Consistent marginals for the spin-½ Ising chain with a field along z and a field along x

Each site n ∈ ℤ has a spin Sₙ of length ½ (ħ = 1), and

H = Σₙ [−SˣₙSˣₙ₊₁ − Sᶻₙ − 0.75 Sˣₙ].

Bound the ground-state energy per site, e, by requiring a cluster's density matrix to look translation invariant.

Gaps and percentages come from the printed, rounded numbers.

On S₁S₂S₃, sharing each term equally among its copies gives

K = −(1/2) (Sˣ₁Sˣ₂ + Sˣ₂Sˣ₃) − (1/3) (Sᶻ₁ + Sᶻ₂ + Sᶻ₃) − (1/4) (Sˣ₁ + Sˣ₂ + Sˣ₃),

whose translates add up to H. The lowest of the 8 levels of K is −0.767963. So e ≥ −0.76797 (bounds are verified and rounded outwards). Averaged over translations, the true state has the same reduced density matrix (marginal) on S₁S₂ and S₂S₃, and minimizing ⟨K⟩ under that condition raises the bound to −0.76467. To see what matters, each row below requires one more operator to have the same mean on all its copies in the cluster. Each was picked for its gain and simplicity, from up to 13 tried at that step. Any last rows that gained almost nothing are left out.

operator | copies' means in the previous optimal density matrix | e ≥ | part of the full gain so far
Sᶻₙ | 0.294, 0.237, 0.294 | −0.76555 | 73%

The multipliers of these conditions add terms that cancel between translates. Rounded, they give the certificate

K′ = −0.5 Sˣ₁Sˣ₂ − 0.5 Sˣ₂Sˣ₃ − 0.25 Sᶻ₁ − 0.5 Sᶻ₂ − 0.25 Sᶻ₃ − 0.1875 Sˣ₁ − 0.375 Sˣ₂ − 0.1875 Sˣ₃.

The lowest of the 8 levels of K′ is −0.76534. So e ≥ −0.76534. This beats the last row, because rounding has also made the shares of Sˣₙ unequal. The full −0.76467 uses all the conditions, in a separate certificate.

On S₁…S₄, equal shares give −0.767761, and equal marginals on S₁S₂S₃ and S₂S₃S₄ give −0.764513.

operator | copies' means in the previous optimal density matrix | e ≥ | part of the full gain so far
Sᶻₙ | 0.304, 0.244, 0.244, 0.304 | −0.765157 | 80%
SᶻₙSᶻₙ₊₁ | 0.087, 0.085, 0.087 | −0.765134 | 81%

Rounded, the multipliers of these conditions give

K″ = −0.3 Sˣ₁Sˣ₂ − 0.4 Sˣ₂Sˣ₃ − 0.3 Sˣ₃Sˣ₄ − 0.2 Sᶻ₁ − 0.3 Sᶻ₂ − 0.3 Sᶻ₃ − 0.2 Sᶻ₄ − 0.2 Sˣ₁ − 0.175 Sˣ₂ − 0.175 Sˣ₃ − 0.2 Sˣ₄.

The multiplier of SᶻₙSᶻₙ₊₁ rounds to zero. The lowest of the 16 levels of K″ is −0.765225. So e ≥ −0.765225. The last row's −0.765134 uses the multipliers before rounding, and the full −0.764513 uses all the conditions, in separate certificates.

Matrix-product states of bond dimension χ give e ≤ −0.764500 (χ = 2 to 32). The best product state found has −0.762774, so the correlation energy is about 0.001726. The table's three lower bounds impose no condition, equal means for the terms of H, and equal marginals. The gap from the third to −0.764500 is given relative to the correlation energy.

cluster | states | no condition | terms of H | marginals | gap | time
S₁S₂ | 4 | −0.7675 | −0.7675 | −0.7675 | 174% | 0.01 s
S₁S₂S₃ | 8 | −0.76797 | −0.76467 | −0.76467 | 9.8% | 0.03 s
S₁…S₄ | 16 | −0.767761 | −0.764514 | −0.764513 | 0.75% | 0.02 s
S₁…S₅ | 32 | −0.7674 | −0.764503 | −0.764502 | 0.12% | 0.03 s

Hence −0.764502 ≤ e ≤ −0.764500. The lower bound comes from the marginals on S₁…S₅, by a separate certificate that is not printed.

uncertified mean | optimum on 3 spins | on 5 | trial state
SˣₙSˣₙ₊₁ | 0.180 | 0.180 | 0.180
Sᶻₙ | 0.271 | 0.271 | 0.271
Sˣₙ | 0.418 | 0.419 | 0.419

The optimum has entropy under 0.01 bits on S₁S₂S₃ but 0.02 on S₁S₂, a drop that no translation-invariant state can have. On S₁…S₅ the drop is 0.014 bits.

With coefficient g on O = Sˣₙ, equal marginals within S₁…S₅ and freshly optimized trial states with χ ≤ 16 give:

g | e ≥ | e ≤ | product state | gap | ⟨O⟩ at the optimum | in the trial state
−0.375 | −0.617799 | −0.617766 | −0.611977 | 0.57% | 0.351 | 0.351
−0.75 | −0.764502 | −0.764500 | −0.762774 | 0.12% | 0.419 | 0.419
−1.125 | −0.927404 | −0.927403 | −0.926731 | 0.15% | 0.447 | 0.447
−1.5 | −1.097947 | −1.097946 | −1.097641 | 0.33% | 0.462 | 0.462
−2.25 | −1.450771 | −1.450770 | −1.450686 | 1.2% | 0.477 | 0.477